Completing the square for He₂H₂⁵⁺ as a piece of the diamond lattice

Nuclei 1–4, of charges 1, 2, 2, 1, are fixed at (0,1,0), (1,0,1), (2,1,2) and (3,2,1), in units of 1/√3. An electron in ℝ³, at distances r₁, …, r₄ from them, has H = −½Δ − 1/r₁ − 2/r₂ − 2/r₃ − 1/r₄ in atomic units. We bound its ground energy E from below by an inequality that holds point by point.

Bounds are rounded outwards (lower ones down, upper ones up), and the proved floor on W also leaves a small margin. Gaps, and the percentages of them closed, come from the printed numbers.

For any real vector field F, ‖∇ψ + Fψ‖² ≥ 0 shows that E is at least the infimum of W = V + ½div F − ½|F|², V being H's potential. With unit vectors uᵢ pointing away from the nuclei, div uᵢ = 2/rᵢ. So F = u₁ + 2u₂ + 2u₃ + u₄ cancels V exactly, but reaches |F| = 6 far away and proves only E ≥ −18.

The point group C₂ makes the sites within {1,4} and {2,3} equivalent. The distances are
site | to 1 | to 2 | to 3 | to 4
1 | 0 | 1 | 1.63 | 1.91
2 | 1 | 0 | 1 | 1.63

Keep those cusps but let F = Σ fᵢuᵢ weaken with tᵢ = rᵢ/(rᵢ + 1). Then V + ½div F = Σ [(fᵢ − Zᵢ)/rᵢ + ½uᵢ·∇fᵢ], Zᵢ being the charges. Tuning the coefficients, and then searching among round ones nearby, gives
f₁ = 1 − t₁ − 2t₁² + t₁t₂ + 0.5t₁t₄,
f₂ = 2 − 3t₂ − 3.5t₂² + 1.5t₂t₁ + 4.5t₂t₃ + 0.5t₂t₄,
and the others by symmetry. Far away every t is 1, so Σ fᵢ = 2×(−0.5) + 2×2 = 3 and W = −4.5. At some nearer points, in floating point, with W from the two rounded columns before it:
point | all tᵢ | all fᵢ | V + ½div F | ½F² | W
centroid | 0.51 0.39 0.39 0.51 | 0.30 1.38 1.38 0.30 | −5.034 | 1.135 | −6.169
midway 1–2 | 0.33 0.33 0.56 0.63 | 0.66 1.72 0.70 0.03 | −3.960 | 1.319 | −5.279
midway 2–3 | 0.56 0.33 0.33 0.56 | 0.16 1.48 1.48 0.16 | −5.590 | 0.022 | −5.612
midway 1–3 | 0.45 0.37 0.45 0.56 | 0.44 1.52 1.17 0.18 | −4.769 | 1.402 | −6.171
midway 1–4 | 0.49 0.49 0.49 0.49 | 0.39 1.25 1.25 0.39 | −3.951 | 2.274 | −6.225
At a nucleus W stays finite, but can depend on the direction of approach: −4.93 ± 1.21 at 1 and −5.87 ± 0.60 at 2. The lowest value that a search finds is −6.488, at the distances 1.1, 0.42, 1.0, 1.4 from the nuclei. Points prove nothing between them, so interval arithmetic covers space, up to symmetry, with about 50000 boxes, and proves W ≥ −6.5 in all of them and beyond. Hence E ≥ −6.5.

W is concave in the coefficients, so tuning them is a convex problem. The proved floors below come from unrounded coefficients, tuned with a penalty on their size and a margin far away to spare boxes; the last column is the optimum without those, on sample points and uncertified. If ten million boxes give no proof, the penalty is raised, and the table counts only the last try. Gaps are measured from the top of −6.053 ≤ E ≤ −6.039, which 12 Sturmian shells give in 2.0 s.
terms in fᵢ | coefficients | E ≥ | gap/(−E) | boxes | time | optimum
tᵢ | 2 | −10.01 | 66% | 3000 | 0.2 s | −9.96
up to tᵢ² | 4 | −8.33 | 38% | 9000 | 0.2 s | −8.23
up to tᵢ⁴ | 8 | −7.12 | 18% | 80000 | 0.3 s | −7.10
up to tᵢ², tᵢtⱼ | 10 | −6.44 | 6.6% | 60000 | 0.6 s | −6.41
up to tᵢ³, tᵢtⱼ | 12 | −6.37 | 5.5% | 100000 | 2.0 s | −6.35
up to tᵢ⁴, tᵢtⱼ, tᵢ²tⱼ, tᵢtⱼ² | 26 | −6.122 | 1.4% | 2000000 | 5.3 s | −6.120

From the optimum −8.23, two more powers of tᵢ close 52% of the gap, and the products tᵢtⱼ instead close 83%. Leaving out one product and its symmetric partners lowers the optimum −6.41 to −6.74 for t₂t₃ (1 apart) and −6.51 for t₁t₂ (1 apart), but widens the fourth row's optimal gap by under a fifth for t₁t₃ (1.63 apart) or t₁t₄ (1.91 apart).